Closed-form bounds for a Möbius ladder with 5 rungs in the Hubbard model

The 10 sites have one orbital each, and the 15 bonds are 1–2–…–10, 1–6, 1–10, 2–7, 3–8, 4–9 and 5–10. The Hamiltonian is H = −t Σ hᵢⱼ + U Σ nᵢ↑nᵢ↓, where hᵢⱼ = Σσ (c†ᵢσ cⱼσ + h.c.) hops along a bond. Here t = 1 and U = 2.4, so energies are in units of t.

We bracket E₀, the lowest energy of this finite lattice model with 10 electrons, from the bond graph and its spectrum. Working figures are rounded, while bounds come from interval arithmetic.

Bounds are rounded outwards (lower ones down, upper ones up), and working figures to the nearest. Gaps and percentages come from the printed bounds, and a percentage after “at least” is rounded down.

The graph is bipartite, with the five sites 1, 3, 5, 7 and 9 on one sublattice and five on the other, so by Lieb's theorem the ground state has spin 0. Its adjacency matrix A has no zero eigenvalues, and the eigenvalues are ±x, where y = x² solves y⁵ − 15y⁴ + 65y³ − 105y² + 55y − 9 = 0. So x = 3, 1.6180 (twice) and 0.6180 (twice). Dropping the repulsion gives E₀ ≥ −2Σx ≥ −14.945.

At half filling the repulsion equals 1.2Σ(nᵢ − 1)². Give each site all of its repulsion and half of each hop. Its d neighbours act as one orbital with hopping √d/2, so that star's lowest energy is 0.6 − √(0.36 + d). With 10 of degree 3, E₀ ≥ −10×1.2331 = −12.3310.

Langer and Mattis's bound splits H − 6 by spin, into two copies of Tσ + 0.6Σsᵢ(nᵢσ − ½), where Tσ is one spin's hopping and sᵢ = 2nᵢ,−σ − 1 = ±1 is conserved. With s the diagonal matrix of those signs, each is at least −½tr√(A² + 0.36 − 0.6(As + sA)). Changing sign on one sublattice reverses only the last term, so by concavity it can be dropped:
E₀ ≥ 6 − tr√(A² + 0.36) ≈ 6 − 2(3.0594 + 2×1.7257 + 2×0.8614) = −10.4672, and the certified bound is E₀ ≥ −10.468.

For upper bounds, let the two spins fill the negative levels of −A with opposite staggered potentials ±Δ. At Δ = 0.4, with ω = √(x² + Δ²), each eigenvalue ±x contributes −x²/ω to the hopping energy and Δ/ω to the total staggered moment.

x | eigenvalues | ω | x²/ω | Δ/ω
3.0000 | 2 | 3.0265 | 2.9737 | 0.1322
1.6180 | 4 | 1.6667 | 1.5707 | 0.2400
0.6180 | 4 | 0.7362 | 0.5188 | 0.5433

The hopping energy is −14.3054, and the moment per site is m = 0.33976. Each site's double occupancy is (1 − mᵢ²)/4, and uneven moments only lower the total, so this spin-density wave's repulsion is at most 6(1 − m²) ≈ 5.3074, and E₀ ≤ −8.998.

The free determinant Φ can also be mixed with Σ(nᵢ↑ − ½)(nᵢ↓ − ½)Φ. Φ's bond orders pᵢⱼ = (sign A)ᵢⱼ are 0.647 (1–2) and 0.200 (1–6) up to symmetry. Before rounding, they have Σp⁴ = 1.800 over all pairs and Σp³ = 2.751 over bonds. By Wick's theorem the new state has norm² v = (10 + 2×1.800)/16 = 0.850, and lies (14.944 + 2×2.751)/(4v) = 6.014 above Φ. This two-state mixture has about −8.944 + 3.007 − √(3.007² + 5.76v), and gives E₀ ≤ −9.670.

With the two-state mixture, −10.468 ≤ E₀ ≤ −9.670, a gap of 8.3% of that state's binding energy from separate sites. A Lanczos vector over 63,504 determinants reaches −9.863, so at least 24% of that gap is on the upper side. The ground state is also a trial state at any other U′, with energy E₀ + (U′ − 2.4)D, where D = Σ⟨nᵢ↑nᵢ↓⟩. Langer and Mattis's bound is −12.737 at U′ = 1 and −7.757 at U′ = 5, so (−7.757 + 9.863)/2.6 ≤ D ≤ (−9.863 + 12.737)/1.4. The mean double occupancy D/10 therefore lies between 0.081 and 0.206.